How densely can bosons fill a Landau level with some angular momenta forbidden?

Two species of bosons, in equal numbers, occupy one Landau level of the infinite plane, with magnetic length 1, and m is a pair's relative angular momentum. We bound the greatest filling ν, in particles per flux quantum, at which (a) no like pair has m = 0 or 2, and no unlike pair m = 2; (b) no like pair has m = 0 or 4, and no unlike pair m = 1 or 2; (c) no like pair has m = 0, 2 or 4, and no unlike pair m = 0, 2 or 3.

Ceilings on ν are rounded up, and ratios come from the printed numbers.

A particle has on average aₘ ≥ 0 partners of relative angular momentum m in its own species, and bₘ ≥ 0 in the other. The guiding centres Rⱼ have three nonnegative structure factors s = ⟨|Σⱼσⱼ exp(ik·Rⱼ)|²⟩/N, averaged over angles. In s₊, σ = 1 and the mean density's peak is removed; in s₋, σ = ±1 by species; and in sₓ, σ flips the species. With [f] = ∫s f exp(−x/2) dx, x = k² and Laguerre's Lₘ(x),

aₘ = ν − 2(−1)ᵐ + ([Lₘ]₊ + [Lₘ]₋)/2, bₘ = ν + ([Lₘ]₊ − [Lₘ]₋)/2, [Lₘ]ₓ = (−1)ᵐ(2 + bₘ).

The last relation holds because swapping a pair's labels is, by the statistics, swapping its positions. Likewise aₘ = 0 for odd m. A nonnegative function has a nonnegative moment, and adding amplitudes until only ν is left caps ν. Interval arithmetic proves each inequality for all x ≥ 0.

(a) a₀ = a₂ = b₂ = 0. Halperin's state, with powers 4 (like) and 3 (unlike), reaches ν = 2/7.
W₊ = 0.555L₀ + 0.252L₁ + 0.16L₂ + 0.0415L₃ − 0.002L₄ − 0.0055L₅ = 1.001 − 0.661x + 0.2175x²/2 + 0.0215x³/6 − 0.0295x⁴/24 + 0.0055x⁵/120 ≥ 0
W₋ = 0.556L₀ + 0.258L₁ + 0.142L₂ + 0.0415L₃ + 0.002L₄ − 0.0055L₅ = 0.994 − 0.647x + 0.2235x²/2 + 0.0055x³/6 − 0.0255x⁴/24 + 0.0055x⁵/120 ≥ 0
Y = 0.001L₀ − 0.001L₁ + 0.001L₂ = 0.001 − 0.001x + 0.001x²/2 ≥ 0

x | 0.5 | 1 | 1.9 | 3.2 | 3.3 | 7 | 9.8 | 13.7
W₊ | 0.698 | 0.451 | 0.147 | 0.003 | 0.005 | 0.751 | 1.146 | 0.390
W₋ | 0.698 | 0.459 | 0.162 | 0.002 | 0.001 | 0.474 | 0.591 | 0.152
Y | 0.001 | 0.001 | 0.001 | 0.003 | 0.003 | 0.019 | 0.039 | 0.081

So 0 ≤ [W₊]₊ + [W₋]₋ + [Y]ₓ + 0.005b₁ + 0.004b₄ = 1.668 − 2.002ν, and ν ≤ 0.8332.

(b) a₀ = a₄ = b₁ = b₂ = 0. Halperin's state, with powers 6 (like) and 3 (unlike), reaches ν = 2/9.
W₊ = 0.76L₀ + 0.23L₁ + 0.05L₂ − 0.02L₃ − 0.02L₄ − 0.01L₅ = 0.99 − 0.14x − 0.23x²/2 + 0.2x³/6 − 0.07x⁴/24 + 0.01x⁵/120 ≥ 0
W₋ = 0.76L₀ + 0.01L₁ − 0.05L₂ − 0.02L₃ = 0.7 + 0.15x − 0.11x²/2 + 0.02x³/6 ≥ 0

x | 0.5 | 1.3 | 2 | 5 | 7 | 9.8 | 10.6 | 17
W₊ | 0.895 | 0.679 | 0.473 | 0.019 | 0.206 | 0.577 | 0.615 | 3.860
W₋ | 0.762 | 0.809 | 0.807 | 0.492 | 0.198 | 0.025 | 0.080 | 3.732

So 0 ≤ [W₊]₊ + [W₋]₋ + 0.02b₄ + 0.01b₅ = 2.62 − 1.98ν, and ν ≤ 1.3233.

(c) a₀ = a₂ = a₄ = b₀ = b₂ = b₃ = 0. Halperin's state, with powers 6 (like) and 4 (unlike), reaches ν = 1/5.
W₊ = 0.425L₀ + 0.2075L₁ + 0.1935L₂ + 0.122L₃ + 0.055L₄ + 0.0085L₅ − 0.0055L₆ − 0.0045L₇ = 1.0015 − 1.1585x + 0.7975x²/2 − 0.1595x³/6 − 0.1425x⁴/24 + 0.119x⁵/120 − 0.037x⁶/720 + 0.0045x⁷/5040 ≥ 0
W₋ = 0.342L₀ + 0.2075L₁ + 0.1445L₂ + 0.083L₃ + 0.055L₄ + 0.0235L₅ + 0.0055L₆ − 0.0005L₇ = 0.8605 − 1.1125x + 1.0305x²/2 − 0.6305x³/6 + 0.2375x⁴/24 − 0.046x⁵/120 + 0.002x⁶/720 + 0.0005x⁷/5040 ≥ 0
Y = 0.002L₀ ≥ 0

x | 0.5 | 1 | 2 | 2.2 | 2.6 | 4 | 7 | 7.1
W₊ | 0.518 | 0.210 | 0.0004 | 0.006 | 0.049 | 0.346 | 0.413 | 0.396
W₋ | 0.421 | 0.168 | 0.002 | 0.0003 | 0.012 | 0.083 | 0.002 | 0.002
Y | 0.002 | 0.002 | 0.002 | 0.002 | 0.002 | 0.002 | 0.002 | 0.002

So 0 ≤ [W₊]₊ + [W₋]₋ + [Y]ₓ + 0.015b₅ + 0.011b₆ + 0.004b₇ = 1.14 − 2.003ν, and ν ≤ 0.5692.

Optimized ceilings on ν follow, first from the pair constraints up to a given m, and last with one group of them left out.

Constraints | (a) | (b) | (c) | Time
m ≤ 2 | 1.0001 | – | – | 0.05 s
m ≤ 3 | 1.0001 | – | – | 0.06 s
m ≤ 4 | – | 1.3140 | 0.6341 | 0.08 s
m ≤ 5 | 0.8233 | 1.3076 | 0.6341 | 0.09 s
m ≤ 7 | 0.8032 | 1.1781 | 0.5627 | 0.1 s
m ≤ 11 | 0.7972 | 1.1559 | 0.5474 | 0.3 s
m ≤ 15 | 0.7969 | 1.1393 | 0.5456 | 0.4 s
m ≤ 19 | 0.7968 | 1.1380 | 0.5449 | 0.5 s
m ≤ 19 without the statistics' zeros | 1.4887 | 1.2611 | 1.0001 | –
m ≤ 19 without aₘ ≥ 0 | 0.8164 | 1.1466 | 0.5478 | –
m ≤ 19 without bₘ ≥ 0 | 0.7969 | 1.2138 | 0.5551 | –
m ≤ 19 without sₓ ≥ 0 | 0.7968 | 1.1388 | 0.5449 | –

So the greatest filling lies (a) between 2/7 and 0.7968, a ratio of 2.79; (b) between 2/9 and 1.1380, a ratio of 5.12; (c) between 1/5 and 0.5449, a ratio of 2.72. With pair constraints alone, the relaxations' optima begin with these uncertified amplitudes, where 0 means under 0.0005:

m | 0 | 1 | 2 | 3 | 4 | 5 | 6 | 7 | 8 | 9
(a) aₘ | 0 | 0 | 0 | 0 | 5.89 | 0 | 0 | 0 | 0 | 0
(a) bₘ | 1.24 | 0 | 0 | 2.56 | 0.16 | 1.39 | 1.29 | 0.29 | 0.001 | 0.0005
(b) aₘ | 0 | 0 | 3.94 | 0 | 0 | 0 | 6.01 | 0 | 0 | 0
(b) bₘ | 1.63 | 0 | 0 | 4.64 | 0 | 0 | 0 | 0.84 | 5.87 | 0
(c) aₘ | 0 | 0 | 0 | 0 | 0 | 0 | 5.55 | 0 | 0 | 0
(c) bₘ | 0 | 1.77 | 0 | 0 | 1.88 | 0 | 0 | 0 | 0 | 0